Completing the square for a quadratic potential with a 1/r⁴ core in five dimensions

(a) A particle in five dimensions has H = −∇² + V with V = r²/4 + 4/r⁴ (ħ²/2m = 1). E₀ is its lowest energy. Bound E₀ from below by factorizing H, and from above by a trial state.
(b) E₀ is its lowest energy with angular momentum ℓ = 1. The rest is as in (a).
(c) E₀ is its lowest energy with angular momentum ℓ = 2. The rest is as in (a).

Bounds are rounded outwards (lower ones down, upper ones up). Gaps, and the percentages by which bounds miss, come from the rounded numbers as printed.

(a) The ground state has no node, so work among radial states. Here ∇²ψ = ψ″ + 4ψ′/r, with weight r⁴.

For real W(r), integrating ‖ψ′ + Wψ‖² by parts gives H = A†A + U, with A = d/dr + W and U = V + div W − W², where div W = W′ + 4W/r (it is enough to treat ψ that vanish near r = 0). As A†A ≥ 0, E₀ ≥ inf U, and a number lies under U if the difference can be written with no negative term.

With W = ar, U = (1/4 − a²)r² + 5a + 4/r⁴, and inf U is largest near a = 0.451. For W = 2r/5,
  div W = 2 and W² = 4r²/25
  U = 9r²/100 + 2 + 4/r⁴
  r⁴(U − 13/5) = 9r⁶/100 − 3r⁴/5 + 4 = (9/100)r²(r² − 13/3)² + (9/50)(r² − 169/36)² + 239/7200 ≥ 0
so E₀ ≥ 13/5 = 2.6.

Upper bound. The mean energy of any trial state is at least E₀. Take ψ = φ = r^(11/3) e^(−5r/2), so that ψ′/φ = 11/(3r) − 5/2. Averaging over the normalized φ², ⟨rⁿ⁺¹⟩/⟨rⁿ⟩ = (3n + 37)/15, so ⟨1/r⁴⟩ = 2025/29512, ⟨1/r²⟩ = 225/1054, ⟨1/r⟩ = 15/34 and ⟨r²⟩ = 296/45. Then
  kinetic = ⟨25/4 − 55/(3r) + 121/(9r²)⟩ = 25/4 − 275/34 + 3025/1054 = 2175/2108
  potential = ⟨r²/4 + 4/r⁴⟩ = 74/45 + 2025/7378 = 637097/332010
and E₀ ≤ 2175/2108 + 637097/332010 < 2.951.

So 2.600 ≤ E₀ ≤ 2.951, a gap of 20% of the zero-point energy (1.75). Numerically (uncertified) E₀ ≈ 2.9406. On the same scale the lower bound misses it by 19%, and the upper by 0.59%. In the numerical state, ⟨A†A⟩ makes up 25% of E₀ − 13/5 and ⟨U − 13/5⟩ the other 75%.

(b) Writing ψ = rYf(r), with Y a spherical harmonic, makes f a radial function in 7 dimensions, with ∇²f = f″ + 6f′/r and weight r⁶.

For real W(r), integrating ‖f′ + Wf‖² by parts gives H = A†A + U, with A = d/dr + W and U = V + div W − W², where div W = W′ + 6W/r (it is enough to treat f that vanish near r = 0).

With W = ar, U = (1/4 − a²)r² + 7a + 4/r⁴, and inf U is largest near a = 0.479. For W = 7r/15,
  div W = 49/15 and W² = 49r²/225
  U = 29r²/900 + 49/15 + 4/r⁴
  r⁴(U − 107/30) = 29r⁶/900 − 3r⁴/10 + 4 = (r² − 6)²(29r²/900 + 77/1200) + (9/400)(r² − 26/3)² ≥ 0
so E₀ ≥ 107/30 > 3.5666.

With W = sr + k + b/r + a/r², U = (1/4 − s²)r² − 2ksr − 2bs − k² + 7s + (−2as − 2bk + 6k)/r + (−2ak − b² + 5b)/r² + (4a − 2ab)/r³ + (4 − a²)/r⁴, and inf U is largest near a = −1.09, b = 0.227, k = −0.0588 and s = 0.500. For W = r/2 − 1/16 + 1/(4r) − 9/(8r²),
  div W = 7/2 − 3/(8r) + 5/(4r²) − 9/(2r³) and W² = r²/4 − r/16 + 65/256 − 37/(32r) + 13/(64r²) − 9/(16r³) + 81/(64r⁴)
  U = r/16 + 831/256 + 25/(32r) + 67/(64r²) − 63/(16r³) + 175/(64r⁴)
  r⁴(U − 8519/2304) = r⁵/16 − 65r⁴/144 + 25r³/32 + 67r²/64 − 63r/16 + 175/64 = (r − 3/2)²[(r − 3)²(r/16 + 281/3744) + (15/416)(r − 73/20)²] + (81/2560)(r − 37/18)² ≥ 0
so E₀ ≥ 8519/2304 > 3.6974.

Upper bound. Take f = φ = r^(7/10) e^(−11r²/40), so that f′/φ = 7/(10r) − 11r/20. Averaging over the normalized φ², ⟨rⁿ⁺²⟩/⟨rⁿ⟩ = 2(5n + 42)/11, so ⟨1/r⁴⟩ = 11/256, ⟨1/r²⟩ = 11/64 and ⟨r²⟩ = 84/11. Then
  kinetic = ⟨121r²/400 − 77/100 + 49/(100r²)⟩ = 231/100 − 77/100 + 539/6400 = 2079/1280
  potential = ⟨r²/4 + 4/r⁴⟩ = 21/11 + 11/64 = 1465/704
and E₀ ≤ 2079/1280 + 1465/704 = 52169/14080 < 3.7052.

So 3.6974 ≤ E₀ ≤ 3.7052, a gap of 0.31% of the height above the bottom of the well (2.51). Numerically (uncertified) E₀ ≈ 3.70219. On the same scale the lower bounds 3.5666 and 3.6974 miss it by 5.4% and 0.19%, and the upper by 0.12%. In the numerical state, and for the last W, ⟨A†A⟩ makes up 2% of E₀ − 8519/2304 and ⟨U − 8519/2304⟩ the other 98%.

(c) Writing ψ = r²Yf(r), with Y a spherical harmonic, makes f a radial function in 9 dimensions, with ∇²f = f″ + 8f′/r and weight r⁸.

For real W(r), integrating ‖f′ + Wf‖² by parts gives H = A†A + U, with A = d/dr + W and U = V + div W − W², where div W = W′ + 8W/r (it is enough to treat f that vanish near r = 0).

With W = ar, U = (1/4 − a²)r² + 9a + 4/r⁴, and inf U is largest near a = 0.490. For W = 49r/100,
  div W = 441/100 and W² = 2401r²/10000
  U = 99r²/10000 + 441/100 + 4/r⁴
  r⁴(U − 909/200) = 99r⁶/10000 − 27r⁴/200 + 4 = (99/10000)r²(r² − 10)² + (63/1000)(r² − 55/7)² + 31/280 ≥ 0
so E₀ ≥ 909/200 = 4.545.

Upper bound. Take f = φ = r^(2/5) e^(−21r²/80), so that f′/φ = 2/(5r) − 21r/40. Averaging over the normalized φ², ⟨rⁿ⁺²⟩/⟨rⁿ⟩ = 4(5n + 49)/21, so ⟨1/r⁴⟩ = 147/6032, ⟨1/r²⟩ = 7/52 and ⟨r²⟩ = 28/3. Then
  kinetic = ⟨441r²/1600 − 21/50 + 4/(25r²)⟩ = 1029/400 − 21/50 + 7/325 = 2261/1040
  potential = ⟨r²/4 + 4/r⁴⟩ = 7/3 + 147/1508 = 10997/4524
and E₀ ≤ 2261/1040 + 10997/4524 < 4.6049.

So 4.5450 ≤ E₀ ≤ 4.6049, a gap of 1.8% of the height above the bottom of the well (3.41). Numerically (uncertified) E₀ ≈ 4.60422. On the same scale the lower bound misses it by 1.7%, and the upper by 0.020%. In the numerical state, ⟨A†A⟩ makes up 8% of E₀ − 909/200 and ⟨U − 909/200⟩ the other 92%.